The π population of C3 in 4-aminoaniline from density matrices under an energy cap

4-Aminoaniline, C₆H₈N₂, is the planar ring C(NH₂)–CH–CH–C(NH₂)–CH–CH, numbered 1 to 6 in that order, with N7 on C1 and N8 on C4. The ring atoms lie on a circle in the yz plane, with z pointing from its centre to C1 and numbers increasing from +z towards +y, and outside bonds are radial (120° angles within substituents). Its bonds, and their symmetric copies, are C1–C2 = 1.41, C2–C3 = 1.40, C1–N7 = 1.39, N–H = 1.01 and C–H = 1.09 Å. Ĥ is the Coulomb Hamiltonian of 10 π electrons (48 more are frozen) in 8 orbitals: π₁² π₂² π₃² π₄² π₅² of Hartree–Fock (RHF) in cc-pVDZ, and the 3 virtual π combinations closest to the STO-3G space. Its rounded integrals define a finite-basis problem, not the continuum one. Energies are in mEh, with totals counted from E(RHF) = −340.777 Eh. The Fock levels are π₁ −527 (17% each on C1 and C4), π₂ −478 (32% each on N7 and N8), π₃ −384 (32% each on N7 and N8), π₄ −327, π₅ −236 (17% each on C1 and C4), π₆ 248, π₇ 286 (33% each on C1 and C4) and π₈ 485 (18% each on C1 and C4). Percentages are uncertified weights of orbitals on atoms and, below, of vectors in excitations i → a of the RHF determinant (only the largest are listed).

ψ is the lowest of 320 ¹Ag states (in D₂h), and A is the π population of C3, the number of electrons in its atomic orbital, averaged over its D₂h images. Operators are projected on these states. Atomic orbitals are the valence STO-3G functions, projected on the active orbitals and Löwdin-orthogonalized. Enclose ⟨A⟩ in ψ by semidefinite programs over the 334 elements of the one- and two-electron density matrices, given the electron number N, the spin S and an upper bound U on the energy. Bounds are rounded outwards. Widths are taken from the printed bounds; other table entries, intermediate steps and diagnostics use unrounded values.

The one-electron matrix of A has the rounded eigenvalues 0 (×4), 0.25 (×4). Filling the unrounded ones from either end with 5 pairs gives A₋ = 0.5 ≤ A ≤ A₊ = 2. Shell by shell, RHF gives 2×0.0986 (π₁) + 2×0.0151 (π₂) + 2×0.0872 (π₃) + 2×0.2500 (π₄) + 2×0.0843 (π₅) ≈ 1.07. Every state has ⟨O†O⟩ ≥ 0 for O ~ aa (D), a†a† (Q) and a†a (G), and ⟨O†O + OO†⟩ ≥ 0 for aaa (T1) and a†aa (T2). For O ~ a†a that keep its spin and spatial symmetry, the eigenstate ψ also obeys 6 Brillouin equations ⟨[Ĥ, O]⟩ = 0 (B) and, being the lowest, stability, ⟨[O†, [Ĥ, O]]⟩ ≥ 0 (St). So ⟨A⟩ lies between the extremes of A over all density matrices that pass these tests and have ⟨Ĥ⟩ ≤ U; no gap is needed. With U = −65.50, from full CI, verified dual solutions give these intervals, whose widths are in units of 0.00610, the distance from RHF's 1.07070 to the uncertified true 1.06460:
conditions | largest block | seconds | energy ≥ | ⟨A⟩ | width
D and occupations ≤ 2 | 14 | 0.36 | −3871 | [A₋, A₊] | 250
DQ | 14 | 0.54 | −284 | [0.87, 1.32] | 74
DQG | 20 | 1.2 | −77 | [1.00, 1.13] | 21
DQG + B | 20 | 1.1 | −77 | [1.046, 1.086] | 6.6
DQG + T1 + T2 | 144 | 28 | −65.87 | [1.053, 1.076] | 3.8
DQG + T1 + T2 + B | 144 | 28 | −65.87 | [1.0616, 1.0677] | 1.0

B removes 69% of the DQG width. It cannot raise the energy bound, since the relaxed set is closed under orbital rotations. T1 and T2 take the distance from that bound to U from 11.5 to 0.37, for which a square-root law predicts a width of 0.13×√(0.37/11.5) ≈ 0.023; it is 0.023. Keeping occupations between 0 and 2, DQG + B gives [1.040, 1.092] without D, [1.040, 1.115] without Q and [0.91, 1.28] without G.

On states of this N and S, with the squares O†O sorted by O's spin, the DQG certificates read, with rounded multipliers, A − 1.00 ⪰ 0.00267(U − Ĥ) + squares, whose mean in ψ includes 32% from triplet G, 29% from singlet G and 21% from singlet D; and 1.13 − A ⪰ 0.00273(U − Ĥ) + squares, whose mean in ψ includes 29% from singlet G, 28% from triplet G and 23% from singlet D. DQG's extreme one-electron density matrices (uncertified) differ most in:
element | of A | at the minimum | in ψ | at the maximum
π₅–π₈ | 0.113 | −0.125 | −0.007 | 0.129
π₃–π₇ | 0.075 | −0.103 | −0.003 | 0.088
π₁–π₇ | 0.08 | −0.083 | −0.008 | 0.051
π₂–π₈ | 0.048 | −0.036 | −0.003 | 0.028
The minimum has |⟨[Ĥ, O]⟩| = 150 for the rotation of π₅ into π₈, and a violated doublet T2 condition, led by a†(π₆) a(π₈) a(π₄). The maximum has |⟨[Ĥ, O]⟩| = 160 for the rotation of π₅ into π₈, and a violated doublet T2 condition, led by a†(π₇) a(π₈) a(π₄).

Looser caps give these intervals, beside the extremes over genuine states under the same cap:
cap U | all ¹Ag states (uncertified) | DQG | DQG + B | DQG + B + St
none | – | [A₋, A₊] | [0.58, 1.94] | [0.69, 1.67]
0 (RHF) | [0.92, 1.21] | [0.90, 1.23] | [1.00, 1.14] | [1.00, 1.14]
−61.7 (CISD) | [1.030, 1.100] | [0.99, 1.14] | [1.042, 1.090] | [1.042, 1.090]
−65.50 (full CI) | [1.0632, 1.0660] | [1.00, 1.13] | [1.046, 1.086] | [1.046, 1.086]

Under the RHF and CISD caps, DQG + B gives a narrower interval than perfect knowledge of which density matrices belong to states would. With no cap, B and St leave 65% of DQG's interval, and B alone 91%. The RHF value, 1.070696, is first excluded by DQG + T1 + T2 + B, and that proves that correlation in this space lowers ⟨A⟩ by 0.0029 to 0.0091.